Choosing moments to bound the energy of a C₉H₇ radical with two pentagons in the Pariser–Parr–Pople model

The molecule is C₉H₇, with the SMILES [CH2]C1=CC2=CC=CC2=C1. Its nine carbons, numbered in that order, have one π orbital each, and the 10 bonds are 1–2–…–9, 2–9 and 4–8. The Hamiltonian is H = −t Σ hᵢⱼ + U Σ nᵢ↑nᵢ↓ + Σ Vᵢⱼ(nᵢ − 1)(nⱼ − 1), where hᵢⱼ = Σσ (c†ᵢσ cⱼσ + h.c.) hops along a bond. Here t = 2.4 eV and U = 11.13 eV. The geometry is idealized as flat, with bonds of 1.4 Å, regular rings and radial bonds from the rings. The last sum has each pair of atoms once. At r Å apart, Vᵢⱼ is the Mataga–Nishimoto form U/(1 + Ur/14.4) rounded to 0.01 eV, which at the shortest distances gives 5.35 eV at 1.40 Å, 4.05 eV at 2.265 Å and 3.80 eV at 2.495 Å.

E₀ is the lowest energy of this finite lattice model with nine π electrons. Which of 10 families of constraints raise a lower bound on it most cheaply?

Bounds are rounded outwards (lower ones down, upper ones up), and in the table of candidates, shares between 1.5% and 2% are rounded down. Unless stated otherwise, gaps and percentages come from the printed numbers.

The Hückel levels are −5.717, −3.843, −2.400, −1.776, 0, 0.567, 3.707, 4.662 and 4.800 eV, so nine free electrons leave an open shell, with one in the orbital at 0 eV, at a total of −27.47 eV. With the interaction, the best determinant found gives E₀ ≤ −14.873 eV, and a Lanczos vector of spin 1/2 over 15,876 determinants gives E₀ ≤ −16.560 eV. Their difference, 1.687 eV, serves as the correlation energy.

A ground state chosen with total Sᶻ = ½ makes the matrix ⟨A†B⟩ positive semidefinite for A, B in any list of operators, and has ⟨A†(Σnᵢ − 9)⟩ = ⟨A†(Sᶻ − ½)⟩ = 0, so the least ⟨H⟩ under these conditions is a lower bound. The first list has 1, cᵢσ, nᵢ, nᵢ↑nᵢ↓, cᵢ↑cᵢ↓, the spins Sᵢ and their adjoints. Averaging over the symmetry (3↔9, 4↔8, 5↔7) leaves 282 unknown moments, and the bound is −27.210 eV. No state has the optimal moments found. They make atom 2 empty, single and double with probabilities p₀ = 0.000, p₁ = 1.000 and p₂ = 0.000, for which Cauchy–Schwarz limits √(⟨h₁₂⟩² + ⟨h₂₃⟩² + ⟨h₂₉⟩²) to √(8p₁)(√p₀ + √p₂) = 0.00, yet they have √(1.537² + 0.868² + 0.868²) = 1.97.

At atom 2 the equations of motion are
  [c₂↑, H] = −2.4c₁↑ − 2.4c₃↑ − 2.4c₉↑ + 11.13n₂↓c₂↑ + φc₂↑,
  [n₂↓c₂↑, H] = 11.13n₂↓c₂↑ + φn₂↓c₂↑ − 2.4(n₂↓c₁↑ − S⁻₂c₁↓ + c†₁↓c₂↑c₂↓) − 2.4(n₂↓c₃↑ − S⁻₂c₃↓ + c†₃↓c₂↑c₂↓) − 2.4(n₂↓c₉↑ − S⁻₂c₉↓ + c†₉↓c₂↑c₂↓),
where φ = 5.35(n₁ − 1) + 5.35(n₃ − 1) + 5.35(n₉ − 1) + 4.05(n₄ − 1) + … is the potential of the other atoms.
They suggest some of these 10 candidates, each taken together with adjoints, spin-rotated images and i ↔ j:
- Hubbard operators: nᵢ↓cᵢ↑ on the 9 atoms
- spin-flip hops: c†ᵢ↑cⱼ↓ on the 10 bonds
- triplet pairs: cᵢ↑cⱼ↑ on the 10 bonds
- spin-dressed electrons: Sᶻᵢcⱼ↑ + S⁻ᵢcⱼ↓ on the 10 bonds
- pair-dressed holes: c†ⱼ↓cᵢ↑cᵢ↓ on the 10 bonds
- spin-dressed Hubbard operators: Sᶻᵢ(nⱼ↓ − ½)cⱼ↑ + S⁻ᵢ(nⱼ↑ − ½)cⱼ↓ on the 10 bonds
- distant spin dressings: Sᶻᵢcₖ↑ + S⁻ᵢcₖ↓ on the 14 pairs i, k two bonds apart
- distant pairs: cᵢσ cₖσ′ on the 14 pairs i, k two bonds apart
- two-site density matrices: ρ ⪰ 0 on the 10 bonds
- stationarity conditions: ⟨[H, A†B]⟩ = 0, true of any eigenstate, for A and B of the form cᵢ↑ or nᵢ↓cᵢ↑

Each round tries every candidate left. The table gives the share of the remaining gap that it closes, and in brackets the moments that it adds. Of those that close at least 2% and a third of the round's largest share, the best per added moment is kept. A row ends when its family is kept, and too large means over 3500 moments. Nothing tried in round 6 reaches 2%, so we stop there. Figures for sets whose bounds aren't printed use unrounded values.

candidate | round 1 | round 2 | round 3 | round 4 | round 5 | round 6
Hubbard operators | 71% (120) | 60% (86)
spin-flip hops | 1% (339) | 11% (317) | <0.1% (317) | 1% (289) | <0.1% (289) | <0.1% (243)
triplet pairs | <0.1% (117) | 0.1% (106) | 0% (106) | 0% (106) | 0% (106) | 0% (106)
spin-dressed electrons | 0% (372) | 30% (338) | 31% (480)
pair-dressed holes | 36% (326) | 13% (304) | 4% (446) | 2% (734) | 1.7% (996) | too large
spin-dressed Hubbard operators | <0.1% (408) | 9% (374) | 16% (480) | 14% (706)
distant spin dressings | 0% (625) | 11% (625) | 19% (768) | 14% (1216) | 14% (1578)
distant pairs | 4% (412) | 7% (412) | 0% (384) | 1.5% (384) | 0.1% (384) | 0% (333)
two-site density matrices | 31% (34)
stationarity conditions | 0% (150) | 0% (150) | 0% (150) | 0% (150) | 0% (150) | 0% (150)

round | added | moments | largest block | seconds for the kept set | E₀ ≥ | gap/correlation energy
1 | two-site density matrices | 316 | 17 | 0.4 | −23.958 | 439%
2 | Hubbard operators | 402 | 17 | 0.5 | −19.552 | 177%
3 | spin-dressed electrons | 882 | 23 | 1.4 | −18.632 | 123%
4 | spin-dressed Hubbard operators | 1588 | 34 | 4.2 | −18.339 | 105%
5 | distant spin dressings | 3166 | 48 | 26 | −18.098 | 91%

The spin-dressed electrons work together with the two-site density matrices: they raise the bound by under 0.001 eV in round 1, but by 2.234 eV in round 2. Once the Hubbard operators are in, the gain from pair-dressed holes falls from 0.979 eV to 0.112 eV. Leaving one family out of the final set multiplies its gap by 1.20 (two-site density matrices), 2.8 (Hubbard operators), 1.28 (spin-dressed electrons), 1.16 (spin-dressed Hubbard operators) and 1.16 (distant spin dressings).

Here are some uncertified moments of the optima found, beside the symmetry-averaged trial state's. Some spin correlations are left out.

moment | round 1 | round 2 | round 5 | trial state
⟨n₁⟩ | 0.984 | 0.990 | 0.973 | 0.955
⟨n₂⟩ | 1.010 | 0.999 | 0.993 | 0.982
⟨n₃⟩ | 0.994 | 0.986 | 0.997 | 1.012
⟨n₄⟩ | 1.007 | 1.018 | 1.010 | 1.000
⟨n₅⟩ | 1.000 | 0.995 | 1.009 | 1.020
⟨n₁↑n₁↓⟩ | 0.056 | 0.068 | 0.091 | 0.091
⟨n₂↑n₂↓⟩ | 0.085 | 0.167 | 0.178 | 0.158
⟨n₃↑n₃↓⟩ | 0.059 | 0.109 | 0.145 | 0.144
⟨n₄↑n₄↓⟩ | 0.069 | 0.163 | 0.185 | 0.166
⟨n₅↑n₅↓⟩ | 0.065 | 0.122 | 0.155 | 0.149
⟨h₁₂⟩ | 1.271 | 1.183 | 1.267 | 1.417
⟨h₂₃⟩ | 1.051 | 0.971 | 0.896 | 0.745
⟨h₃₄⟩ | 1.203 | 1.103 | 1.203 | 1.282
⟨h₄₅⟩ | 1.127 | 1.024 | 1.024 | 0.937
⟨h₄₈⟩ | 0.793 | 0.831 | 0.712 | 0.567
⟨S₁·S₂⟩ | – | – | −0.315 | −0.399
⟨S₂·S₃⟩ | – | – | −0.145 | −0.112
⟨S₃·S₄⟩ | – | – | −0.266 | −0.325
⟨S₄·S₅⟩ | – | – | −0.203 | −0.185

The mean occupations per one-electron orbital, each rounded on its own, are:

level | round 1 | round 2 | round 5 | trial state
−5.717 | 1.998 | 1.981 | 1.964 | 1.940
−3.843 | 1.984 | 1.949 | 1.935 | 1.886
−2.400 | 1.998 | 1.829 | 1.882 | 1.863
−1.776 | 1.937 | 1.677 | 1.728 | 1.685
0.000 | 0.755 | 0.807 | 0.864 | 1.010
0.567 | 0.309 | 0.639 | 0.461 | 0.355
3.707 | 0.010 | 0.057 | 0.066 | 0.104
4.662 | 0.008 | 0.034 | 0.055 | 0.075
4.800 | 0.002 | 0.027 | 0.045 | 0.082

With the multipliers checked in interval arithmetic, the families kept give −18.098 ≤ E₀ ≤ −16.560 eV. For the plain Hubbard model on the same graph, in units of t, here is the bracket with the first list and Hubbard operators, and the share of it that one more family closes.

model | Hubbard, U = 1t | Hubbard, U = 2t | Hubbard, U = 4t
E₀ ≤ | −9.385 | −7.668 | −5.263
E₀ ≥ | −9.591 | −8.236 | −6.289
spin-flip hops | 0% | 0% | 0%
triplet pairs | 0% | 0% | 0%
spin-dressed electrons | 54% | 54% | 54%
pair-dressed holes | 12% | 7% | 5%
spin-dressed Hubbard operators | 9% | 11% | 20%
distant spin dressings | 46% | 37% | 28%
distant pairs | 0% | 0% | 0%
two-site density matrices | 0.1% | <0.1% | 0.1%
stationarity conditions | 1% | 0.2% | 0.1%